Casimir bounds for spins 5/2 on an 11-site fragment of the face-centred cubic lattice

All 11 sites have spin s = 5/2. H = Σ J Sᵢ·Sⱼ over 14 bonds:
J = 1 on 1–3, 1–5, 2–4, 2–5, 3–5, 4–5, 5–6, 6–7, 7–8, 7–9, 7–10, 7–11, 8–10, 9–11
Bound E₀, the lowest of its 3.6×10⁸ energies, by splitting H into solvable pieces.

Bounds are rounded outwards (lower ones down, upper ones up). Gaps, the slack and its shares come from the printed numbers.

If H is a sum of pieces, E₀ is at least the sum of their lowest eigenvalues. S(A) sums the spins on the sites A, so S(A)² = Σ s(s+1) + 2Σ Sᵢ·Sⱼ. Two such spins of sizes a and b, coupled to c (written a ⊗ b → c), have S(A)·S(B) = [c(c+1) − a(a+1) − b(b+1)]/2. Images are under the 128 symmetries generated by (2 4), (9 11), (8 9)(10 11), (1 2)(3 4) and (1 8)(2 9)(3 10)(4 11)(5 7).

Minimizing each bond, E₀ ≥ −14×(5/2)×(5/2 + 1) = −122.5. That would need S₅·S(1,2,3,4,6) = −5×8.75 = −43.75, below its minimum −33.75.

A star is a site with some of its neighbours. A linear program shares the couplings among stars:
  0.5 S₅·S(1,2,3,4,6) ≥ −0.5×(5/2)×(25/2 + 1) = −16.875; likewise S₇·S(6,8,9,10,11)
  0.5 S₁·S(3,5) ≥ −0.5×(5/2)×(5 + 1) = −7.5 [8 images]
  0.5 S₆·S(5,7) ≥ −0.5×(5/2)×(5 + 1) = −7.5
Pairs in several pieces get their full J: 2×0.5 = 1 on 1–3, 1–5, 5–6 (and pairs equivalent by symmetry). So E₀ ≥ −2×16.875 − 8×7.5 − 7.5 = −101.25. No weights do better: ⟨Sᵢ·Sⱼ⟩ = −8.4375 on 1–3, 2–4, 8–10, 9–11; −6.5625 on 1–5, 2–5, 3–5, 4–5, 7–8, 7–9, 7–10, 7–11; −7.5 on 5–6, 6–7 obeys all such inequalities at this energy. But it makes S(1,3,5)² = 26.25 + 2×(−8.4375 − 2×6.5625) = −16.875, below its minimum 0.75.

Adding triangles:
  0.5 S(1,3,5)² ≥ 0.5×(1/2)×(3/2) = 0.375; likewise S(2,4,5)², S(7,8,10)² and S(7,9,11)²
  S₆·S(5,7) ≥ −(5/2)×(5 + 1) = −15
Subtract the squares' s(s+1) terms, 6×8.75 = 52.5. So E₀ ≥ 4×0.375 − 15 − 52.5 = −66.

S(A)², S(B)² and S(A)·S(B) commute, so mixed pieces are solvable too, bonded or not:
  −0.23 S(1,3)·S(2,4,5,6) + 0.114 S(1,3)² + 0.083 S(2,4,5,6)² is least at 0 ⊗ 0 → 0: −0.23×0 + 0.114×0 + 0.083×0 = 0 [4 images]
  0.78 S₅·S(1,2,3,4,6) + 0.13 S(1,2,3,4,6)² is least at 5/2 ⊗ 15/2 → 5: 0.78×(−21.25) + 0.13×63.75 = −8.2875 [2 images]
  −0.196 S₆·S(1…5) + 0.1 S(1…5)² is least at 5/2 ⊗ 3/2 → 4: −0.196×3.75 + 0.1×3.75 = −0.36 [2 images]
  0.084 S₅·S(1,3) + 0.073 S(1,3)² is least at 5/2 ⊗ 2 → 1/2: 0.084×(−7) + 0.073×6 = −0.15 [4 images]
  0.084 S₆·S(5,7) ≥ −0.084×(5/2)×(5 + 1) = −1.26
Pairs in several pieces get their full J: 0.26 + 0.2 − 2×0.23 = 0 on 1–2; 0.26 + 0.228 + 0.2 + 0.166 + 0.146 = 1 on 1–3; 0.78 + 0.2 + 0.166 + 0.084 − 0.23 = 1 on 1–5; 0.26 + 0.166 − 0.196 − 0.23 = 0 on 1–6; 0.78 + 2×0.166 + 0.084 − 0.196 = 1 on 5–6 (and pairs equivalent by symmetry). Subtract the squares' s(s+1) terms, 5.124×8.75 = 44.835. So E₀ ≥ −2×8.2875 − 2×0.36 − 4×0.15 − 1.26 − 44.835 = −63.99.

Any state's mean energy bounds E₀ from above. A collinear state with 5, 7 down frustrates 1–3, 2–4, 8–10, 9–11 and gives −10×6.25 + 4×6.25 = −37.5. In a coupled state Sᵢ acts as gᵢS(A) (projection theorem), with g = 1 at first. Joining A to B adds the energy K times the product S(A)·S(B), where K = Σ J gᵢgⱼ over the bonds between them:
  S₂ with S₄, 5/2 ⊗ 5/2 → 2: product (6 − 8.75 − 8.75)/2 = −5.75, K = 1, energy −5.75; g scales by 1/2 and 1/2.
  S₈ with S₁₀, 5/2 ⊗ 5/2 → 2: product (6 − 8.75 − 8.75)/2 = −5.75, K = 1, energy −5.75; g scales by 1/2 and 1/2.
  S₁ with S₃, 5/2 ⊗ 5/2 → 2: product (6 − 8.75 − 8.75)/2 = −5.75, K = 1, energy −5.75; g scales by 1/2 and 1/2.
  S₆ with S(8,10), 5/2 ⊗ 2 → 9/2: product (24.75 − 8.75 − 6)/2 = 5, K = 0, energy 0; g scales by (8.75 + 5)/24.75 = 5/9 and 4/9.
  S₉ with S₁₁, 5/2 ⊗ 5/2 → 2: product (6 − 8.75 − 8.75)/2 = −5.75, K = 1, energy −5.75; g scales by 1/2 and 1/2.
  S(6,8,10) with S(9,11), 9/2 ⊗ 2 → 13/2: product (48.75 − 24.75 − 6)/2 = 9, K = 0, energy 0; g scales by (24.75 + 9)/48.75 = 9/13 and 4/13.
  S(6,8,9,10,11) with S₇, 13/2 ⊗ 5/2 → 4: product (20 − 48.75 − 8.75)/2 = −18.75, K = 1×(5/13) + 4×1×(2/13) = 1, energy −18.75; g scales by (48.75 − 18.75)/20 = 3/2 and −1/2.
  S(2,4) with S(6…11), 2 ⊗ 4 → 6: product (42 − 6 − 20)/2 = 8, K = 0, energy 0; g scales by (6 + 8)/42 = 1/3 and 2/3.
  S(1,3) with S(2,4,6…11), 2 ⊗ 6 → 8: product (72 − 6 − 42)/2 = 12, K = 0, energy 0; g scales by (6 + 12)/72 = 1/4 and 3/4.
  S(1,2,3,4,6…11) with S₅, 8 ⊗ 5/2 → 11/2: product (35.75 − 72 − 8.75)/2 = −22.5, K = 4×1×(1/8) + 1×(15/52) = 41/52, energy −1845/104.
So E₀ ≤ −4×5.75 − 18.75 − 1845/104 = −6187/104, with S = 11/2.

method | certified E₀ | relative gap to −60.110
14 bonds | ≥ −122.500 | 104%
+ 61 stars | ≥ −101.250 | 68%
+ 4 triangles | ≥ −66.000 | 9.8%
13 pieces as above | ≥ −63.990 | 6.5%
best mixed pieces found on pairs, ≤ 6 connected sites, stars or bicliques (<0.1 s) | ≥ −63.979 | 6.4%
SDP, ⟨O†O⟩ ≥ 0 for O linear in the spins (8 moments, <0.1 s) | ≥ −70.001 | 16%
SDP, O quadratic (99 moments, 0.1 s) | ≥ −60.246 | 0.23%
collinear | ≤ −37.500 | 38%
coupled | ≤ −59.490 | 1.0%
matrix-product state (80 multiplets kept, S = 11/2, 3 s) | ≤ −60.110 | 0

Uncertified ⟨Sᵢ·Sⱼ⟩, averaged over images, in the matrix-product state (coupled state in brackets): −5.75 (−5.75) on 1–3, −2.92 (−2.85) on 1–5, −6.87 (−6.85) on 5–6. The last split's slack, −60.11 + 63.99 = 3.88, divides among its pieces by how far their means in that state (from unrounded correlations) exceed their minima:
piece | mean | minimum | share with images
−0.23 S(1,3)·S(2,4,5,6) + 0.114 S(1,3)² + 0.083 S(2,4,5,6)² | 0.64 | 0 | 66%
−0.196 S₆·S(1…5) + 0.1 S(1…5)² | −0.01 | −0.36 | 18%
0.084 S₅·S(1,3) + 0.073 S(1,3)² | −0.053 | −0.15 | 10%
0.78 S₅·S(1,2,3,4,6) + 0.13 S(1,2,3,4,6)² | −8.223 | −8.2875 | 3%
0.084 S₆·S(5,7) | −1.15 | −1.26 | 3%